Order of two Bloch levels at Γ in a rhombohedral lattice with space group R3̄c

A particle in the infinite continuum has H = −∇² + V, with

V = −1.5 C₁ + 3 C₂
C₁ = cos(2x + 2z) + cos(2y − 2z) + cos(2x − 2y − 2z)
C₂ = [sin(2x − y) − sin(x − 2y) − sin(x + y)] sin 3z

The coordinates are the phases bᵢ·r of the conventional cell's reciprocal basis, so ∇² = ∂x² + ∂x∂y + ∂y² + 0.75∂z², with energies in units of ħ²b₁²/2m. Reciprocal vectors G = (h, j, l) have integer entries with j + l − h divisible by 3, and |G|² = h² + hj + j² + 0.75l².

At Bloch vector k = (0, 0, 0), sector A is odd under (x, y, z) → (−x + y, y, z + π) and (y, x, −z + π). Sector B is even under (−x + y, y, z + π) and (y, −x + y, −z). Bound their lowest levels, E_A and E_B, and Δ = E_B − E_A.

Bounds are rounded outwards (lower ones down, upper ones up), and each term in a sum's upper bound is rounded up. Percentages and bounds on Δ come from the printed numbers.

Term by term V ≥ −(1.5×3 + 3×3) = −13.5, and subdividing the cell proves V ≥ v = −8.41.

Sector A has symmetrized waves of kinetic energy 1.75, 4.75, 6.75, …, of which six are needed.

function | kinetic energy t | mean square
f₁ = cos(x + z) + cos(y − z) + cos(x − y − z) | 1.75 | 3/2
f₂ = cos(3x − 2y − z) + cos(3x − y + z) + cos(2x − 3y − z) + cos(2x + y + z) + cos(x − 3y + z) + cos(x + 2y − z) | 7.75 | 3
f₃ = [cos(2x − y) + cos(x − 2y) + cos(x + y)] cos 3z | 9.75 | 3/4
f₄ = cos(3x − 2y + 2z) − cos(3x − y − 2z) − cos(2x − 3y + 2z) + cos(2x + y − 2z) + cos(x − 3y − 2z) − cos(x + 2y + 2z) | 10 | 3
f₅ = cos(3x + 3z) + cos(3y − 3z) + cos(3x − 3y − 3z) | 15.75 | 3/2
f₆ = cos(3x − 2y − 4z) − cos(3x − y + 4z) − cos(2x − 3y − 4z) + cos(2x + y + 4z) + cos(x − 3y + 4z) − cos(x + 2y − 4z) | 19 | 3

C₁f₁ = (1/2) f₁ + (1/2) f₂ + f₃ + (1/2) f₅
C₂f₁ = −(1/4) f₄ + (1/4) f₆
Vf₁ = −0.75 f₁ − 0.75 f₂ − 1.5 f₃ − 0.75 f₄ − 0.75 f₅ + 0.75 f₆

So f₁ has energy θ = 1.75 − 0.75 = 1, and squared couplings (after normalization) w₂ = 0.75²×2 = 1.125, w₃ = 1.5²/2 = 1.125, w₄ = 0.75²×2 = 1.125, w₅ = 0.75² = 0.5625 and w₆ = 0.75²×2 = 1.125. W = V − v is nonnegative with mean 7.66 in f₁, so Cauchy–Schwarz gives W ≥ |Wf₁⟩⟨Wf₁|/⟨f₁, Wf₁⟩ (Aronszajn). This rank-one term lifts the lowest level of −∇² + v from −6.66 to at least E, for any E between that and the next level, −3.66, at which Σ w/(t + v − E) ≤ 7.66²/(E + 6.66) − 7.66. At E = −3.67 the left side is 1.125/3.01 + 1.125/5.01 + 1.125/5.26 + 0.5625/11.01 + 1.125/14.26 ≤ 0.374 + 0.225 + 0.214 + 0.052 + 0.079 = 0.944 and the right is at least 11.963, so E_A ≥ −3.67. V averages 0 in f₂, so f₁ + u f₂ has energy (1 − 3 u + 15.5 u²)/(1 + 2 u²), and u = 0.11 gives E_A ≤ 0.84.

Sector B starts at t = 0, 3, 4, …, of which three are needed.

function | t | mean square
g₁ = 1 | 0 | 1
g₂ = cos(2x + 2z) + cos(2y − 2z) + cos(2x − 2y − 2z) | 7 | 3/2
g₃ = [sin(2x − y) − sin(x − 2y) − sin(x + y)] sin 3z | 9.75 | 3/4

C₁g₁ = g₂
C₂g₁ = g₃
Vg₁ = −1.5 g₂ + 3 g₃

Here θ = 0, and w₂ = 1.5²×(3/2) = 3.375 and w₃ = 3²×(3/4) = 6.75. Now W has mean 8.41, and E = −5.42 lies between −8.41 and −5.41. The sum is 3.375/4.01 + 6.75/6.76 ≤ 0.842 + 0.999 = 1.841, against 8.41²/2.99 − 8.41 ≥ 15.244, so E_B ≥ −5.42. V averages 0 in g₃, so g₁ + u g₃ has energy (4.5 u + 7.3125 u²)/(1 + 0.75 u²), and u = −0.29 gives E_B ≤ −0.64.

So far −6.26 ≤ Δ ≤ 3.03, which leaves the order open. Now let P project on a sector's n functions of least kinetic energy, listed above or not. Ritz's upper bound ignores the rest. Schur's lower bound keeps the couplings to them, but lowers V to −8.41 among them. Aronszajn's lowers W = V + 8.41 ≥ 0 to WP(PWP)⁻¹PW, and also bounds the second level, which Temple's inequality needs.

sector | n | Ritz (upper) | Schur | Aronszajn | Temple | (upper − best lower)/splitting | time
A | 1 | 1.00 | −3.67 | −3.67 | no bound | 274% | 4 ms
A | 3 | 1.00 | −1.44 | −1.21 | no bound | 130% | 5 ms
A | 7 | 0.59 | 0.38 | 0.39 | −0.56 | 12% | 7 ms
A | 16 | 0.489 | 0.472 | 0.473 | 0.331 | 0.94% | 6 ms
A | 37 | 0.47841 | 0.47759 | 0.47761 | 0.46216 | 0.047% | 8 ms
A | 82 | 0.4777395 | 0.4777313 | 0.4777315 | 0.4774703 | 0.00047% | 20 ms
B | 1 | 0.00 | −5.42 | −5.42 | no bound | 318% | 4 ms
B | 3 | 0.00 | −3.41 | −2.80 | no bound | 164% | 5 ms
B | 7 | −1.166 | −1.267 | −1.256 | −1.928 | 5.3% | 5 ms
B | 16 | −1.187 | −1.242 | −1.237 | −1.638 | 2.9% | 7 ms
B | 38 | −1.2248 | −1.2269 | −1.2268 | −1.2527 | 0.12% | 8 ms
B | 86 | −1.226413 | −1.226472 | −1.226470 | −1.227853 | 0.0033% | 20 ms
B | 192 | −1.22646483 | −1.22646496 | −1.22646496 | −1.22647003 | 7.6×10⁻⁶% | 78 ms

Hence −1.70420446 ≤ Δ ≤ −1.70419633, and B is lower. Among all the levels at this k (uncertified), E_A is band 6 and E_B is band 1.

First-order perturbation theory gives Δ = −1. Second order gives 1 − 1.125/6 − 1.125/8 − 1.125/8.25 − 0.5625/14 − 1.125/17.25 ≈ 0.430 for A, which is provably too low, by about 2.8% of |Δ|. For B it gives 0 − 3.375/7 − 6.75/9.75 ≈ −1.174, which is provably too high, by about 3.1% of |Δ|.

Against E_A ≈ 0.4777, at n = 7 the Ritz value, 0.5856, is 0.1079 too high and the Schur bound, 0.3803, is 0.0974 too low. The omitted part of the state has mean kinetic energy 18 and mean potential −0.8 (uncertified), where the bound assumes −8.41. Giving every omitted function the least of their kinetic energies, 15.75, makes the Schur bound 0.2977, which multiplies its error by 1.8. Using the floor −13.5 instead makes the Schur bound 0.0677, which multiplies its error by 4.2.